Two-sided bounds on the ionization energies of ScF

ScF has a bond of 1.79 Å, with z pointing from Sc to F. Ĥ is the Coulomb Hamiltonian of 8 electrons (22 more are frozen) in 9 orbitals: 8σ² 3π⁴ 9σ² of Hartree–Fock (RHF) in def2-TZVP, and the 5 virtual combinations closest to the MINAO space. Its rounded integrals define a finite-basis problem, not the continuum one. Energies are in eV, with totals counted from E(RHF) = −859.279 Eh. The Fock levels are 8σ −17.42 (92% on F), 3π −16.89 (95% on F), 9σ −6.55 (99% on Sc), 1δ 2.19 (100% on Sc), 4π 3.30 (95% on Sc) and 10σ 4.86 (89% on Sc). Percentages are uncertified weights of orbitals on atoms and, below, of vectors in excitations i → a of the RHF determinant (only the largest are listed).

ψ is the lowest of 1380 ¹A₁ states (in C₂v). Bound the vertical ionization energies I₁ ≤ I₂ ≤ …, counted within each symmetry, to ²A₁ states of ScF⁺ in the same orbitals, with trial spaces of up to n + 1 holes and n particles (1h, 2h1p, …) and sharp floors under higher levels. Bounds are rounded outwards. Widths are taken from the printed bounds; other table entries, intermediate steps and diagnostics use unrounded values.

As exceptions, the intervals for I + ε and comparisons between bounds come from the printed numbers. In the tables, the Ritz value θ₁ is an upper bound, and so is rounded up.

A converged Temple bound fixes ψ's energy at −0.5165. Counted from there, Ritz values θ_j are upper bounds on I_j. Let W be the Gram matrix of their residuals, with W₁₁ = σ₁². Let β_m be level m + 1, rounded down after an untimed diagonalization and proved by a Cholesky factorization, so that I_(m+1) ≥ β_m. If θ_m < β_m, the eigenvalues of the m×m matrix θ_j δ_jk − W_jk/√((β_m − θ_j)(β_m − θ_k)) are lower bounds on I₁ to I_m (Lehmann; Temple for m = 1).

²A₁ has 1536 states, beginning with 98% 9σ² → 1δ, 94% 9σ hole, 95% 9σ² → 10σ and 70% 8σ 9σ → 1δ, and β₁ = 6.29, β₂ = 9.60 and β₃ = 14.36. The bare 9σ hole has θ = 6.554 + 0.517, and 14% of its variance is from 2h1p terms; its largest part is 42% 8σ 3π 9σ → 4π 10σ. At 4h3p, θ₁ = 5.970, θ₂ = 6.296, W₁₁ = 3.801, W₂₂ = 0.07995 and |W₁₂| = 0. Temple gives I₁ ≥ 5.970 − 3.801/(6.29 − 5.970) ≈ −5.91. For m = 2 the diagonal is 5.970 − 3.801/3.630 = 4.92 and 6.296 − 0.07995/3.304 = 6.27, so I₁ ≥ 4.92 and I₂ ≥ 6.27.
space | size | ms | θ₁ | σ₁ | I₁ ≥ (m = 1) | I₁ ≥ (m = 2) | I₁ ≥ (m = 3) | I₂ without β₁
1h | 2 | 5 | 7.08 | 4.02 | – | – | – | ≤ 17.94
2h1p | 24 | 4 | 6.31 | 3.70 | – | −0.32 | 4.04 | [4.60, 6.86]
3h2p | 162 | 5 | 6.30 | 3.69 | – | 2.17 | 4.60 | [5.86, 6.35]
4h3p | 556 | 24 | 5.97 | 1.95 | −5.91 | 4.92 | 5.51 | [6.285, 6.297]
5h4p | 1086 | 160 | 5.926 | 0.338 | 5.612 | 5.894 | 5.912 | [6.2947, 6.2957]
6h5p | 1428 | 330 | 5.9249 | 0.0205 | 5.9237 | 5.9247 | 5.9248 | [6.2955, 6.2956]
At 4h3p, m = 3 is 26 times as tight as Temple.

The best bounds, including those from β, compare with Koopmans' theorem (ε is the Fock level, as rounded) as follows, for the distinct tabulated levels enclosed to within 2 eV:
state | largest part | I | width/I | Koopmans' −ε | I + ε
1 ²A₁ | 98% 9σ² → 1δ | [5.9248, 5.9249] | 0.0017% | – | –
2 ²A₁ | 94% 9σ hole | [6.2955, 6.2956] | 0.0016% | 6.55 | [−0.2545, −0.2544]